Positive kernels for the spin-½ chain with Heisenberg couplings 2/(r(r + 1))

Each site n ∈ ℤ has a spin Sₙ of length ½ (ħ = 1), and

H = Σₙ Σᵣ J(r) Sₙ·Sₙ₊ᵣ,

with J(r) = 2/(r(r + 1)) for every r ≥ 1. Bound the ground-state energy per site, e, with no cut-off on the range.

Bounds are rounded outwards (lower ones down, upper ones up), and each term of a lower bound, such as the self-energy, is rounded down. Gaps and percentages come from the printed numbers.

For a block of ℓ adjacent spins with total spin T, let Q(ℓ) = T² ≥ 0. Summed over positions, it holds each pair at distance r < ℓ with weight 2(ℓ − r), and each Sₙ² with weight ℓ. Since J = 1, 1/3, 1/6, 1/10, 1/15, 1/21, … is convex, the numbers a(ℓ) = [J(ℓ − 1) − 2J(ℓ) + J(ℓ + 1)]/2 are positive: a(4) = 1/60, a(5) = 1/140, a(6) = 1/280, a(7) = 1/504, …. Per site, the sum of a(ℓ)Q(ℓ) over ℓ ≥ 4 is ½G(0) Sₙ² + Σᵣ G(r) Sₙ·Sₙ₊ᵣ, where G equals J for r ≥ 3 and continues inwards along a straight line, G(2) = 7/30, G(1) = 3/10 and G(0) = 11/30. G is called a positive kernel because this operator is nonnegative. Odd blocks have half-integer spin and Q ≥ 3/4, so it is even at least (3/4)[a(5) + a(7) + …] ≥ 0.0080.

Taking that operator out of H leaves J − G = 7/10 at r = 1 and 1/10 at r = 2, and the self-energy −(11/60) Sₙ² = −11/80. Apart from that constant, this is the sum of the translates of

K = (7/20) (S₁·S₂ + S₂·S₃) + (1/10) S₁·S₃,

and so at least K's lowest level per site. The sectors of K begin at −0.325 for total spin ½ (2 multiplets) and 0.2 for 3/2 (1). So e ≥ −0.325 − 0.1375 + 0.008 = −0.4545.

A matrix-product state of bond dimension 24, with blocks of over 49 spins bounded piecewise by Cauchy–Schwarz, gives e ≤ −0.40249. It has ⟨Q(4)⟩ = 0.75, ⟨Q(5)⟩ = 0.86, ⟨Q(6)⟩ = 0.83, ⟨Q(7)⟩ = 0.90 and ⟨Q(12)⟩ = 0.94. Its Σ a(ℓ)[⟨Q(ℓ)⟩ − min Q(ℓ)] over 4 ≤ ℓ ≤ 49 is 0.019, which is 37% of the gap from −0.40249 down to −0.4545.

Using only blocks with ℓ ≥ 6 gives G(0), …, G(4) ≈ 0.1619, 0.1429, 0.1238, 0.1048, 0.0857, so J − G ≈ 0.8571, 0.2095, 0.0619, 0.0143. Sharing each remaining term unevenly among its copies on five spins gives

K = 0.18 S₁·S₂ + 0.24855 S₂·S₃ + 0.24855 S₃·S₄ + 0.18 S₄·S₅ + 0.1 S₁·S₃ + 0.0095 S₂·S₄ + 0.1 S₃·S₅ + 0.03095 S₁·S₄ + 0.03095 S₂·S₅ + 0.0143 S₁·S₅.

The sectors of K begin at −0.36872 for total spin ½, −0.189 for 3/2 and 0.2857 for 5/2. So e ≥ −0.3688 − 0.0608 (self-energy) + 0.0027 (odd blocks) − 0.0001 (rounding of the couplings) = −0.427.

Below, couplings that fit in a cluster are bounded by minimizing over density matrices with equal left and right marginals. The longer ones are each set to their least value, −0.75 J(r), or absorbed in a kernel that equals J at those distances. It is the straight line, or an optimized one that may hold any squares of weighted sums of 25 adjacent spins and reweight the odd blocks. A gap is the distance to −0.40249 as a fraction of |e| ≈ 0.40249.

spins | ΣJ beyond the cluster | bond by bond | gap | straight line | gap | optimized | gap | its time
3 | 0.67 | −0.917 | 128% | −0.4545 | 13% | −0.453 | 13% | 0.07 s
4 | 0.50 | −0.87501 | 117% | −0.4545 | 13% | −0.453 | 13% | 0.08 s
5 | 0.40 | −0.717 | 78% | −0.427 | 6.1% | −0.426 | 5.8% | 0.09 s
6 | 0.33 | −0.698 | 73% | −0.427 | 6.1% | −0.426 | 5.8% | 0.1 s
7 | 0.29 | −0.627 | 56% | −0.417 | 3.6% | −0.416 | 3.4% | 0.3 s
8 | 0.25 | −0.616 | 53% | −0.417 | 3.6% | −0.416 | 3.4% | 0.2 s
9 | 0.22 | −0.576 | 43% | −0.4116 | 2.3% | −0.4112 | 2.2% | 0.5 s
10 | 0.20 | −0.569 | 41% | −0.4116 | 2.3% | −0.4112 | 2.2% | 4 s

Altogether −0.4112 ≤ e ≤ −0.40249. The lower bound comes from the table's optimized entry for nine spins, by a separate certificate that is not printed. On ten spins the optimized kernel leaves a gap of 0.00871, 19 times smaller than the 0.16651 from bounding far bonds one by one. The kernels there, and the uncertified means of Sₙ·Sₙ₊ᵣ, are:

r | J | straight-line G | optimized G | mean with the optimized G | in the trial state
0 | – | 0.048 | 0.055 | – | –
1 | 1.0 | 0.045 | 0.054 | −0.450 | −0.441
2 | 0.33 | 0.042 | 0.051 | 0.176 | 0.164
3 | 0.17 | 0.039 | 0.048 | −0.152 | −0.127
4 | 0.10 | 0.036 | 0.044 | 0.112 | 0.084
5 | 0.067 | 0.033 | 0.040 | −0.121 | −0.073
6 | 0.048 | 0.030 | 0.035 | 0.112 | 0.056
7 | 0.036 | 0.027 | 0.030 | −0.152 | −0.050
8 | 0.028 | 0.024 | 0.026 | 0.176 | 0.042
9 | 0.022 | 0.021 | 0.022 | −0.450 | −0.039